A one-dimensional complex A₅B with contact forces

The real line holds five bosons A of mass 2 and charge −1 and one particle B of mass 3 and charge 6. H = Σpᵢ²/2mᵢ + Σgᵢⱼδ(xᵢ − xⱼ) over 15 pairs (ħ = 1), with the charges' products g(AA) = 1 and g(AB) = −6. Is A₅B stable, and where is the bottom E of its spectrum?

Decimal bounds, including those on the margin of stability, are rounded outwards (lower ones down, upper ones up). Percentages come from the printed bounds.

A pair of reduced mass μ has the cusp exp(−κ|x|), with κ = −μg: κ(AA) = −1 × 1 = −1 and κ(AB) = 6 × 6/5 = 36/5. So AB is bound at −½ × 36/5 × 6 = −108/5.

Hall–Post: the internal kinetic energy is the sum of the pairs' relative ones with weights (mᵢ + mⱼ)/13, and each weight divides that pair's energy. Dropping the AA repulsion leaves E ≥ −5 × (108/5)/(5/13) = −1404/5 = −280.8000.

Barta: E is at least the least Hψ/ψ of any positive ψ. The product ψ of the 15 cusps cancels every δ, and decays in each gap at the rate a = Σκ of the pairs spanning it. With vᵢ = −∂ᵢ ln ψ/mᵢ, the three orderings up to reflection have
ordering | a | v | Hψ/ψ = −Σ½mv² | probability
AAAAAB | 16/5, 42/5, 78/5, 124/5, 36 | −8/5, −13/5, −18/5, −23/5, −28/5, 12 | −64/25 − 169/25 − 324/25 − 529/25 − 784/25 − 216 = −1454/5 | 28/1273
AAAABA | 16/5, 42/5, 78/5, 124/5, 16/5 | −8/5, −13/5, −18/5, −23/5, 36/5, 8/5 | −64/25 − 169/25 − 324/25 − 529/25 − 1944/25 − 64/25 = −3094/25 | 315/1273
AAABAA | 16/5, 42/5, 78/5, 42/5, 16/5 | −8/5, −13/5, −18/5, 12/5, 13/5, 8/5 | −64/25 − 169/25 − 324/25 − 216/25 − 169/25 − 64/25 = −1006/25 | 930/1273
The least value, in AAAAAB, proves E ≥ −1454/5 = −290.8000. The probabilities go as 1/Πa, and averaging gives E ≤ −4450/67 ≤ −66.4179.

The v need not be a gradient. Squaring ∂ᵢ + mᵢvᵢ proves E ≥ −max Σ½mv² whenever the separation speeds of two neighbours, before and after their exchange, add up to at least −2g: −2 for AA and 12 for AB. The optimum rounds to this, with v reversed and negated in mirror images.
ordering | v | Σ½mv²
AAAAAB | 0, −0.9, −1.9, −2.9, −3.9, 6.4 | 89.48
AAAABA | −1.32, −2.32, −3.32, −4.32, 3.83, 5.53 | 89.39385
AAABAA | −2.72, −3.72, −4.72, 1.28, 5.13, 4.13 | 89.3466
In AAABAA, for instance, AA has 2 × (−1) = −2, AB has 6 + 6 = 12 with AABAAA and BA has 3.85 + 8.15 = 12 with AAAABA. Hence E ≥ −89.48.

For an upper bound, let the rate in a gap depend freely on the two groups that it separates: a = 6.1 for A–A₄B, 27.2 for B–A₅, 12.7 for A₂–A₃B, 23.5 for AB–A₄ and 18.6 for A₃–A₂B.
ordering | probability, rounded to sum to 1 | v | Σ½mv² | contacts Σga
AAAAAB | 0.0730 | −3.05, −3.3, −2.95, −2.45, −1.85, 136/15 | 161.6 | 6.1 + 12.7 + 18.6 + 23.5 − 163.2 = −102.3
AAAABA | 0.3252 | −3.05, −3.3, −2.95, −2.45, 5.8, 3.05 | 94.66 | 6.1 + 12.7 + 18.6 − 141 − 36.6 = −140.2
AAABAA | 0.6018 | −3.05, −3.3, −2.95, 59/30, 3.3, 3.05 | 54.89 | 6.1 + 12.7 − 111.6 − 76.2 + 6.1 = −162.9
The unrounded entries give E ≤ −75.4873, and sums of 3, 8 and 24 such functions, which lack in–out correlation between identical particles, give −75.7720, −76.3193 and −76.5025 (1.1 s).

Against E ≤ −76.5025, relative gaps are 267% for Hall–Post, 280% for Barta and 17% for the unrounded v, whose bound is −89.3910 (10 ms). Dropping the AA repulsion lowers that to −121.666. Uncertified, the optimum's multipliers (and the trial state) give probability 0.436 (0.586) to AAABAA, 0.358 (0.332) to AAAABA and 0.206 (0.082) to AAAAAB, while ⟨δ⟩ is 2.40 (3.14) for AA and 6.76 (6.15) for AB.

The same bound on the fragments gives thresholds of at least −75.5975 for A + A₄B, at least −59.7388 for A₂ + A₃B, at least −41.7059 for A₃ + A₂B, −108/5 for AB + A₄ and 0 for B + A₅. So A₅B is stable, by at least 0.9050, or about 1.2% of |E|.